Where Temple's bound loses for ¹A₁, ³A₁ and ³B₂ in BH₃⁶⁺ (square, R = 1.25 bohr)

Two electrons move in the continuum around fixed nuclei: B, H(1), H(2) and H(3) go round a square of side R, where R = 1.25. In atomic units Ĥ = h₁ + h₂ + 1/r₁₂, with h = −∇²/2 − 5/r_B − 1/r_H(1) − 1/r_H(2) − 1/r_H(3). Energies omit the nuclear repulsion, 2·1/1.25 + 2·5/1.25 + 1/1.768 + 5/1.768 ≈ 12.994. The point group is C2v, with B at (0, 0, 0.44), H(1) at (0, 0.88, −0.44), H(2) at (0, 0, −1.33) and H(3) at (0, −0.88, −0.44). In each of the sectors ¹A₁ (totally symmetric), ³A₁ and ³B₂ (transforming like y), the levels are E₀ ≤ E₁ ≤ …, with each multiplet counted once. How is a trial function's residual spread over kinetic energy, and what does weighting it gain?

Bounds are rounded outwards (lower ones and ρ down, upper ones up), and gaps and percentages come from the printed numbers. Gaps, w and w·m are rounded up, and shares of ‖r‖² down.

Certified lower bounds on the levels of h include −14.676 (1a₁), −6.082 (2a₁), −5.483 (1b₂), −4.712 (3a₁), −3.875 (4a₁), −3.631 (2b₂) and −2.740 (3b₂). Their sums bound the levels of Ĥ, as the repulsion is positive. Bazley's projection, 1/r₁₂ ≥ (Q r₁₂ Q)⁻¹ with Q spanned by the pairs of 37 orbitals, restores part of it:

sector | some low configurations without repulsion | Bazley's E₀ ≥ | Bazley's E₁ ≥
¹A₁ | (1a₁)² −29.352, 1a₁ 2a₁ −20.758, 1a₁ 3a₁ −19.388 | −26.670 | −19.701
³A₁ | 1a₁ 2a₁ −20.758, 1a₁ 3a₁ −19.388, 1a₁ 4a₁ −18.551 | −19.802 | −18.388
³B₂ | 1a₁ 1b₂ −20.159, 1a₁ 2b₂ −18.307, 1a₁ 3b₂ −17.416 | −19.128 | −17.530

For a normalized ψ of K symmetrized correlated Gaussians, λ = ⟨Ĥ⟩ is an upper bound and r = (Ĥ − λ)ψ is the residual. If λ < ρ ≤ E₁, then (Ĥ − E₀)(Ĥ − ρ) ≥ 0, which gives Temple's E₀ ≥ λ − ‖r‖²/(ρ − λ). Even with half its kinetic energy, h is certified to stay above −30. So with T the electrons' kinetic energy and any s > 0, Ĥ + c ≥ (T + s)/2 for c = 60 + s/2. Dividing the product by Ĥ + c discounts the residual's short wavelengths, and gives the weighted bound E₀ ≥ λ − μ(ρ + c)/(ρ − λ) for a certified μ ≥ 2⟨r|(T + s)⁻¹|r⟩. Both norms are rounded up far enough to cover the rounding of λ.

Both norms come from m(t) = ⟨r|exp(−tT)|r⟩, in which kinetic energies above about 1/t are damped: ‖r‖² = m(0), and μ must be at least 2∫exp(−st)m(t)dt over t > 0. That integrand is convex, so trapezoids overestimate it, and any μ ≥ Σ w·m will do. The weight w is exp(−st) times the lengths of the intervals beside t, with 2/s for the unbounded one. Each sector's first table has m for several bases, and that sum for the largest, all rounded up. Its second compares some smaller bases' gaps with their error, estimated by the height δ of their λ above the best one.

¹A₁ has ρ = −19.701, s = 20 and c = 70:

t | m, K = 8 | m, K = 32 | m, K = 128 | w | w·m
0 | 97.9 | 13.1 | 2.99 | 5.00×10⁻⁸ | 1.50×10⁻⁷
5×10⁻⁸ | not computed | not computed | 0.643 | 2.00×10⁻⁷ | 1.29×10⁻⁷
2×10⁻⁷ | not computed | not computed | 0.129 | 9.50×10⁻⁷ | 1.23×10⁻⁷
1×10⁻⁶ | not computed | 2.97 | 0.0167 | 4.80×10⁻⁶ | 8.02×10⁻⁸
5×10⁻⁶ | not computed | 0.782 | 0.00397 | 1.90×10⁻⁵ | 7.55×10⁻⁸
2×10⁻⁵ | 44.3 | 0.303 | 0.00160 | 9.50×10⁻⁵ | 1.52×10⁻⁷
0.0001 | 15.3 | 0.0965 | 0.000621 | 0.000480 | 2.99×10⁻⁷
0.0005 | 3.24 | 0.0243 | 0.000199 | 0.00189 | 3.77×10⁻⁷
0.002 | 0.866 | 0.00663 | 5.82×10⁻⁵ | 0.00913 | 5.32×10⁻⁷
0.01 | 0.133 | 0.00159 | 1.02×10⁻⁵ | 0.0393 | 4.01×10⁻⁷
0.05 | 0.0224 | 0.000239 | 1.26×10⁻⁶ | 0.0516 | 6.51×10⁻⁸

The sum is at most 2.39×10⁻⁶. With μ = 2.39×10⁻⁶ and λ = −26.3782167 the gap is 2.39×10⁻⁶·50.299/6.6772167 ≤ 0.0000181, against Temple's 2.99/6.6772167 ≤ 0.448. So E₀ ∈ [−26.3782348, −26.3782167].

K | λ | δ | ‖r‖² | μ | Temple gap/δ | weighted gap/δ
2 | −25.848 | 0.530 | 299 | 1.10 | 92 | 17
4 | −26.258 | 0.120 | 187 | 0.262 | 238 | 17
8 | −26.363 | 0.0152 | 97.9 | 0.0341 | 967 | 17
16 | −26.3765 | 0.00172 | 43.4 | 0.00413 | 3780 | 18
32 | −26.37809 | 0.000127 | 13.1 | 0.000299 | 15448 | 18

³A₁ has ρ = −18.388, s = 20 and c = 70:

t | m, K = 16 | m, K = 64 | m, K = 256 | w | w·m
0 | 49.8 | 8.47 | 2.29 | 2.00×10⁻⁷ | 4.58×10⁻⁷
2×10⁻⁷ | not computed | not computed | 0.199 | 1.00×10⁻⁶ | 1.99×10⁻⁷
1×10⁻⁶ | not computed | not computed | 0.0362 | 4.80×10⁻⁶ | 1.74×10⁻⁷
5×10⁻⁶ | not computed | 0.824 | 0.0106 | 1.90×10⁻⁵ | 2.02×10⁻⁷
2×10⁻⁵ | 19.4 | 0.417 | 0.00422 | 9.50×10⁻⁵ | 4.01×10⁻⁷
0.0001 | 6.06 | 0.163 | 0.00155 | 0.000480 | 7.44×10⁻⁷
0.0005 | 1.84 | 0.0410 | 0.000592 | 0.00189 | 1.12×10⁻⁶
0.002 | 0.730 | 0.0118 | 0.000224 | 0.00913 | 2.05×10⁻⁶
0.01 | 0.195 | 0.00245 | 5.19×10⁻⁵ | 0.0393 | 2.04×10⁻⁶
0.05 | 0.0245 | 0.000400 | 6.52×10⁻⁶ | 0.0516 | 3.37×10⁻⁷

The sum is at most 7.73×10⁻⁶. With μ = 7.73×10⁻⁶ and λ = −19.783084 the gap is 7.73×10⁻⁶·51.612/1.395084 ≤ 0.000286, against Temple's 2.29/1.395084 ≤ 1.65. So E₀ ∈ [−19.783370, −19.783084].

K | λ | δ | ‖r‖² | μ | Temple gap/δ | weighted gap/δ
2 | −19.296 | 0.487 | 188 | 0.803 | 425 | 94
4 | −19.626 | 0.157 | 88.2 | 0.114 | 454 | 30
8 | −19.721 | 0.0621 | 90.9 | 0.0893 | 1098 | 56
16 | −19.769 | 0.0141 | 49.8 | 0.0249 | 2558 | 66

³B₂ has ρ = −17.53, s = 20 and c = 70:

t | m, K = 16 | m, K = 64 | m, K = 256 | w | w·m
0 | 33.9 | 7.44 | 2.18 | 2.00×10⁻⁷ | 4.36×10⁻⁷
2×10⁻⁷ | not computed | not computed | 0.185 | 1.00×10⁻⁶ | 1.85×10⁻⁷
1×10⁻⁶ | not computed | 1.66 | 0.0224 | 4.80×10⁻⁶ | 1.08×10⁻⁷
5×10⁻⁶ | not computed | 0.364 | 0.00592 | 1.90×10⁻⁵ | 1.13×10⁻⁷
2×10⁻⁵ | 8.87 | 0.133 | 0.00242 | 9.50×10⁻⁵ | 2.30×10⁻⁷
0.0001 | 2.99 | 0.0465 | 0.000886 | 0.000480 | 4.26×10⁻⁷
0.0005 | 1.25 | 0.0145 | 0.000353 | 0.00189 | 6.68×10⁻⁷
0.002 | 0.414 | 0.00489 | 0.000148 | 0.00913 | 1.36×10⁻⁶
0.01 | 0.0909 | 0.00115 | 3.77×10⁻⁵ | 0.0393 | 1.49×10⁻⁶
0.05 | 0.0159 | 0.000193 | 4.88×10⁻⁶ | 0.0516 | 2.52×10⁻⁷

The sum is at most 5.27×10⁻⁶. With μ = 5.27×10⁻⁶ and λ = −19.102146 the gap is 5.27×10⁻⁶·52.47/1.572146 ≤ 0.000176, against Temple's 2.18/1.572146 ≤ 1.39. So E₀ ∈ [−19.102322, −19.102146].

K | λ | δ | ‖r‖² | μ | Temple gap/δ | weighted gap/δ
2 | −18.587 | 0.515 | 178 | 0.812 | 327 | 78
4 | −18.939 | 0.163 | 127 | 0.235 | 553 | 54
8 | −19.063 | 0.0391 | 62.2 | 0.0577 | 1038 | 51

At most 2.72 m(t) of ‖r‖² can lie at kinetic energies T < 1/t, so the rest lies higher. That share is shown for the largest basis, using a lower bound on its ‖r‖². The table also gives the factors by which the error and the two norms fall as K grows, and the enclosure's width relative to the ionization energy (the ion's ground energy, from a separate trial function, less this level's upper bound: −14.671 + 26.378 = 11.707 for ¹A₁, −14.671 + 19.783 = 5.112 for ³A₁, −14.671 + 19.102 = 4.431 for ³B₂).

sector | share of ‖r‖² | K | δ falls by | μ by | ‖r‖² by | width | seconds for the largest basis
¹A₁ | 1 − 2.72·0.129/2.98 ≥ 88% at T > 5000000 | 8 → 32 | 120 | 114 | 7.5 | 0.00015% | 22
³A₁ | 1 − 2.72·0.199/2.28 ≥ 76% at T > 5000000 | 4 → 16 | 11 | 4.6 | 1.8 | 0.0056% | 96
³B₂ | 1 − 2.72·0.185/2.17 ≥ 76% at T > 5000000 | 2 → 8 | 13 | 14 | 2.9 | 0.0040% | 98